Weighted clusters for a Kitaev-type model in a field on a bond-depleted hyperkagome lattice, K = (1, 1, 1), h = 0.6

Spins 1/2 with Pauli matrices σ = (X, Y, Z) sit on an infinite hyperkagome lattice with 1/4 of its bonds removed. Its 3D cell has six sites (A1 to A3, B1 to B3), and B3(−1,0,0) is B3 shifted by (−1,0,0) cells. Each cell's nine bonds form three symmetry classes:
class 1, K₁ = 1: x-bond A1–B2; y-bond A3–B1; z-bond A2–B3 (making dimers)
class 2, K₂ = 1: x-bond B1–B3(−1,0,0); y-bond B2–B3(0,1,0); z-bond B1–B2(0,0,1) (making chains)
class 3, K₃ = 1: x-bond A2–A3; y-bond A1–A2; z-bond A1–A3 (making triangles)
H = Σ K σᵞᵢσᵞⱼ − h Σ (Xᵢ + Yᵢ + Zᵢ) counts each bond once, with h = 0.6. Here γ is the bond's own axis. Bound the ground-state energy per site, e.

Bounds are rounded outwards (lower ones down, upper ones up), and the levels in the term-by-term sum down. Unless stated otherwise, gaps and percentages come from the printed numbers.

Let k₁, k₂, k₃ be the means of ⟨σᵞσᵞ⟩ over each class and m(A), m(B) those of ⟨X + Y + Z⟩ over each letter's sites. Then e = 0.5 k₁ + 0.5 k₂ + 0.5 k₃ − 0.3 m(A) − 0.3 m(B). A symmetry that permutes the bonds' axes permutes X, Y and Z with them, by a rotation that includes time reversal if the permutation is odd. One bond is diagonal in Bell states, with levels −1, −1, 1, 1. X + Y + Z is ±√3. Term by term, e ≥ −(3/2) × 1 − 1.0393 = −2.5393.

Any state bounds e from above. These repeat a unit along the given cell vectors, perhaps with commuting or disjoint gates on top, so that interval arithmetic can evaluate them on the infinite lattice.
optimized unit | repeated by | e ≤
six unentangled spins | (1,0,0) (0,1,0) (0,0,1) | −0.77 + 10⁻⁶
six spins with 9 commuting gates exp(−iθSᶻSᶻ), one a bond, in local axes | (1,0,0) (0,1,0) (0,0,1) | −0.9252
one 15-site and one 9-site cluster | (2,1,0) (1,1,2) (0,1,0) | −0.9392
one 15-site and one 9-site cluster joined by four 4-site and two 3-site gates | (2,1,0) (1,1,2) (0,1,0) | −0.9690

For Anderson's cluster bound, spread one cell's total couplings, 3 for k₁, 3 for k₂, 3 for k₃, −1.8 for m(A) and −1.8 for m(B), over the matching terms in a cluster, to make an operator W. Averaged over its symmetry copies, ⟨W⟩ = 6e in the ground state, so e ≥ λ/6 for its lowest eigenvalue λ. The weights can be tuned, and other terms added with weights that cancel over equivalent places, since neither changes that average. These are four of 28 clusters tried with tuned weights, each the best trade-off of bound and simplicity in its size range, except III, picked as a weaker contrast:
I, A1 with its three neighbours and two further sites: A1, A2, A3, B2, B3(0,1,0), B1(0,0,−1)
II, A1 with its three neighbours and four further sites: A1, A2, A3, B2, B3(0,1,0), B1(0,0,−1), B1, A3(0,0,−1)
III, B1 with its three neighbours and four further sites: B1, A3, B2(0,0,1), B3(−1,0,0), A1, A2, A2(−1,0,0), B2(−1,−1,0)
IV, A1 with its three neighbours and six further sites: A1, A2, A3, B2, B3(0,1,0), B1(0,0,−1), B1, B3, B1(1,1,0), A3(0,0,−1)

The table has certified lower bounds on e, with the number of free weights in brackets. The gap is from a row's best bound to the best trial state's energy, relative to that energy's magnitude, 0.9690.
cluster | sites | bonds by class | equal weights | tuned weights | added one- and two-site terms | gap | seconds
I | 6 | 1+2+3 | −1.3089 | −1.2399 (7) | −1.0447 (43) | 7.8% | 0.6
II | 8 | 3+2+3 | −1.2446 | −1.2083 (11) | −1.0308 (96) | 6.4% | 7
III | 8 | 2+3+3 | −1.2424 | −1.2124 (11) | −1.0263 (96) | 5.9% | 6
IV | 10 | 4+3+3 | −1.2431 | −1.1950 (15) | not run | 23% | 4
On III, tuned weights close 11% of the gap from −1.2424 and added one- and two-site terms 68%.

Number the sites of II from 1 to 8. Each row's terms share its weight evenly.
for | terms | equal weight | mean in a ground state of that W | tuned weight
k₁ | 1–4 | 1 | −0.291 | 1.79
k₁ | 3–7 | 1 | −0.399 | 0.64
k₁ | 6–8 | 1 | −0.394 | 0.57
k₂ | 4–5 | 1.5 | −0.657 | 1.37
k₂ | 4–6 | 1.5 | −0.624 | 1.63
k₃ | 1–2 | 1 | −0.487 | 0.97
k₃ | 1–3 | 1 | −0.461 | 1.11
k₃ | 2–3 | 1 | −0.460 | 0.92
m(A) | 1 | −0.45 | 0.726 | −0.52
m(A) | 2 | −0.45 | 0.825 | −0.51
m(A) | 3 | −0.45 | 0.712 | −0.56
m(A) | 8 | −0.45 | 1.466 | −0.21
m(B) | 4 | −0.45 | −0.661 | −0.68
m(B) | 5 | −0.45 | 1.347 | −0.4
m(B) | 6 | −0.45 | 1.062 | −0.47
m(B) | 7 | −0.45 | 1.310 | −0.25
Equal weights let m(B) be −0.661 on site 4 but 1.347 on the equivalent site 5. Tuning gives these two terms the weights −0.68 and −0.40, and both means become 0.880 in a mixture of the tuned W's lowest states. With these rounded weights, interval Cholesky factorization proves W ≥ −7.2498, so e ≥ −1.2083.

That optimum still tells apart operators that the lattice makes equivalent. Added terms equalize the sets (a), (b) and (c) in turn, each the best of up to four tried, using nine of the 85 further free weights.
set | added terms | mean just before its turn | weight
(a) | X₄ | 0.030 | −0.189
(a) | Z₅ | 0.583 | 0.608
(a) | Y₆ | 0.541 | −0.183
(a) | Y₇ | −0.356 | −0.236
(b) | Y₄ | 0.360 | 0.144
(b) | X₅ | 0.753 | 0.613
(b) | Z₆ | −0.021 | −0.757
(b) | Z₇ | 0.411 | 0
(c) | X₁ | −0.212 | −0.463
(c) | Z₂ | 0.805 | 0.403
(c) | Y₃ | −0.042 | 0.22
(c) | Y₈ | −0.464 | −0.16
The 16 earlier weights are now 2.138, 0.561, 0.301, 1.319, 1.681, 0.923, 1.254, 0.823, −0.684, −0.499, −0.617, 0, −1.082, −0.63, −0.088, 0. With this rounding, W ≥ −6.2819, so e ≥ −1.0470, a gain of 0.1613. With unrounded weights, the three steps bring 39%, 37% and 24% of the gain. The table's −1.0308 comes from a separate certificate, with all 96 free weights tuned to seven decimals.

The best lower bound is the table's entry for III with added one- and two-site terms, whose certificate isn't printed. So −1.0263 ≤ e ≤ −0.9690, which is 0.1990 to 0.2563 below the unentangled state's −0.77. Diagonalizing 12 sites with periods (1,1,0) (1,0,1) (0,1,1) gives an uncertified −0.9892.
uncertified mean | optimum of cluster III | best trial state | difference × coefficient in e
k₁ | −0.4073 | −0.2554 | 0.0760
k₂ | −0.4391 | −0.2990 | 0.0701
k₃ | −0.4493 | −0.5113 | −0.0310
m(A) | 0.6350 | 0.3571 | 0.0834
m(B) | 0.6264 | 1.0969 | −0.1412
The last column adds up to 0.0573, which is cluster III's gap.

Retuning cluster II, without added terms, at other values of h gives these bounds, beside some of its uncertified means:
h | e ≥ | m(A) | m(B)
0 | −0.8356 | 0.01 | −0.01
0.2 | −0.9142 | 0.55 | 0.53
0.4 | −1.0427 | 0.76 | 0.71
0.8 | −1.4094 | 1.14 | 1.04
1 | −1.6438 | 1.31 | 1.19
1.4 | −2.1928 | 1.51 | 1.44
Used as a trial state at another h, the original ground state has energy e + (−0.5 m(A) − 0.5 m(B))(h − 0.6), which can't be below that row's bound. Since e ≤ −0.9690, h = 1.4 gives 0.5 m(A) + 0.5 m(B) ≤ (−2.1928 + 0.9690)/(−0.8) ≤ 1.530 and h = 0 gives 0.5 m(A) + 0.5 m(B) ≥ (−0.8356 + 0.9690)/0.6 ≥ 0.222.